One electron in N₂H₂¹⁵⁺, with neighbouring nuclei 0.5 bohr apart

Nuclei of charges 1, 7, 7 and 1 are fixed in that order on a line, 0.5 bohr apart. In atomic units and in the continuum, an electron has h = −∇²/2 − Σ Zₖ/rₖ. Bound its lowest level E.

Final and intermediate bounds are rounded outwards (lower ones down, upper ones up), with their coefficients rounded in the safe direction. Gaps come from the printed bounds.

1. The united atom. With kinetic shares 1/16, 7/16, 7/16, 1/16, h is an average of atoms of charge 16, so E ≥ −16²/2 = −128.

2. One function on each nucleus. With K = (κ² − ∇²)/2, each 1/rₖ is K/κ on e^(−κrₖ) and at most K/(2κ) on its K-orthogonal complement (Coulomb Sturmians). In K's inner product their normalized overlap is S = (1 + κd)e^(−κd) at distance d. So h's nth level is at least −κ²/2 if Σ Zₖ + λₙ ≤ 2κ, where λₙ is the nth largest eigenvalue of SₖₗZₗ.
At κ = 11.6, S is at most 0.0206 (d = 0.5), 0.0002 (d = 1) and 0.0001 (d = 1.5), and λ₁ is at most the largest row sum with the weights 0.024, 1, 1, 0.024:
nuclei 1 and 4: 1 + (7·0.0206 + 7·0.0002 + 0.024·0.0001)/0.024 ≤ 7.067
nuclei 2 and 3: 7 + 7.024·0.0206 + 0.024·0.0002 ≤ 7.145
As 16 + 7.145 ≤ 2·11.6, E ≥ −11.6²/2 = −67.28.

3. A ball around each nucleus. For any vector field F, −∇² ≥ div F − F². Take F outward, of size Z(1 − x²) with x = r/a, in disjoint balls of radius a, and zero outside. In a ball that leaves the potential −W, with W ≤ Z²(1 − x²)²/2 + 2Zx/a + Σ Zₖ/(dₖ − ax), summed over the other nuclei at distances dₖ. That sum is convex, so it lies below its chord. The resulting quartic is convex for x ≥ 0.6, and below that x² − x⁴/2 ≥ 0.82x². Outside the balls the attraction is harmonic, so it peaks on a surface, where it's below W. Hence E ≥ −max W.
Nuclei 1 and 4, a = 0.25: the chord runs from 7/0.5 + 7 + 1/1.5 ≤ 21.67 to 7/0.25 + 7/0.75 + 1/1.25 ≤ 38.14, so
W ≤ 22.17 + 24.47x − x² + x⁴/2 ≤ max(22.17 + 0.6·24.47 − 0.36·0.82, 46.14) = 46.14.
Nuclei 2 and 3, a = 0.25: the chord runs from 8/0.5 + 1 = 17 to 8/0.25 + 1/0.75 ≤ 33.34, so
W ≤ 41.5 + 72.34x − 49x² + 49x⁴/2 ≤ max(41.5 + 0.6·72.34 − 0.36·40.18, 89.34) = 89.34.
So E ≥ −89.34.

4. A trial state. Put e^(−s) at nucleus 2, with s = 7r. Its kinetic energy is (1/2)·7², and its potential is 7·v(s), with v = 1/s − (1/s + 1)e^(−2s).
Charge 7 at the centre: v = 1.
Charge 8 at distance 0.5: s = 3.5 and v ≥ 0.28454.
Charge 1 at distance 1: s = 7 and v ≥ 0.14285.
So E ≤ (1/2)·7² − 7·(7 + 8·0.28454 + 0.14285) ≤ −41.43.

Result: −67.28 ≤ E ≤ −41.43. Relative to the trial state's total binding, 41.43, the gaps are 209% (united atom), 62.4% (Sturmians) and 116% (balls). A Gaussian basis gives −44.35 (uncertified), 22.93 above the lower bound and 2.92 below the upper. The nuclei repel by 63/0.5 + 14 + 1/1.5 ≥ 140.66, so the total is at least 73.38, above the −49/2 of separated nuclei.

Second case. Nuclei of charges 1, 7, 7 and 1 are fixed in that order on a line, 1.2 bohr apart.

1. The united atom. As in the last case.

2. A ball around each nucleus.
Nuclei 1 and 4, a = 0.6: the chord runs from 7/1.2 + 7/2.4 + 1/3.6 ≤ 9.028 to 7/0.6 + 7/1.8 + 1/3 ≤ 15.89, so
W ≤ 9.528 + 10.20x − x² + x⁴/2 ≤ max(9.528 + 0.6·10.20 − 0.36·0.82, 19.228) ≤ 19.23.
Nuclei 2 and 3, a = 0.6: the chord runs from 8/1.2 + 1/2.4 ≤ 7.084 to 8/0.6 + 1/1.8 ≤ 13.89, so
W ≤ 31.584 + 30.14x − 49x² + 49x⁴/2 ≤ max(31.584 + 30.14²/(4·40.18), 37.224) ≤ 37.24.
So E ≥ −37.24.

3. A trial state. Put e^(−s) at nucleus 2, with s = 7r. Its kinetic energy is (1/2)·7², and its potential is 7·v(s), with v = 1/s − (1/s + 1)e^(−2s).
Charge 7 at the centre: v = 1.
Charge 8 at distance 1.2: s = 8.4 and v ≥ 0.11904.
Charge 1 at distance 2.4: s = 16.8 and v ≥ 0.059523.
So E ≤ (1/2)·7² − 7·(7 + 8·0.11904 + 0.059523) ≤ −31.58.

Result: −37.24 ≤ E ≤ −31.58. Relative to the trial state's total binding, 31.58, the gaps are 305% (united atom) and 17.9% (balls). The nuclei repel by 63/1.2 + 14/2.4 + 1/3.6 ≥ 58.61, so the total is at least 21.37, above the −49/2 of separated nuclei.

Third case. Nuclei of charges 1, 7, 7 and 1 are fixed in that order on a line, 1.65 bohr apart.

1. The united atom. As in the last case.

2. A ball around each nucleus.
Nuclei 1 and 4, a = 0.825: the chord runs from 7/1.65 + 7/3.3 + 1/4.95 ≤ 6.566 to 7/0.825 + 7/2.475 + 1/4.125 ≤ 11.56, so
W ≤ 7.066 + 7.419x − x² + x⁴/2 ≤ max(7.066 + 0.6·7.419 − 0.36·0.82, 13.985) ≤ 13.99.
Nuclei 2 and 3, a = 0.825: the chord runs from 8/1.65 + 1/3.3 ≤ 5.152 to 8/0.825 + 1/2.475 ≤ 10.11, so
W ≤ 29.652 + 21.93x − 49x² + 49x⁴/2 ≤ max(29.652 + 21.93²/(4·40.18), 27.082) ≤ 32.65.
So E ≥ −32.65.

3. A trial state. Put e^(−s) at nucleus 2, with s = 7r. Its kinetic energy is (1/2)·7², and its potential is 7·v(s), with v = 1/s − (1/s + 1)e^(−2s).
Charge 7 at the centre: v = 1.
Charge 8 at distance 1.65: s = 11.55 and v ≥ 0.086580.
Charge 1 at distance 3.3: s = 23.1 and v ≥ 0.043290.
So E ≤ (1/2)·7² − 7·(7 + 8·0.086580 + 0.043290) ≤ −29.65.

Result: −32.65 ≤ E ≤ −29.65. Relative to the trial state's total binding, 29.65, the gaps are 332% (united atom) and 10.1% (balls). The nuclei repel by 63/1.65 + 14/3.3 + 1/4.95 ≥ 42.62, so the total is at least 9.97, above the −49/2 of separated nuclei.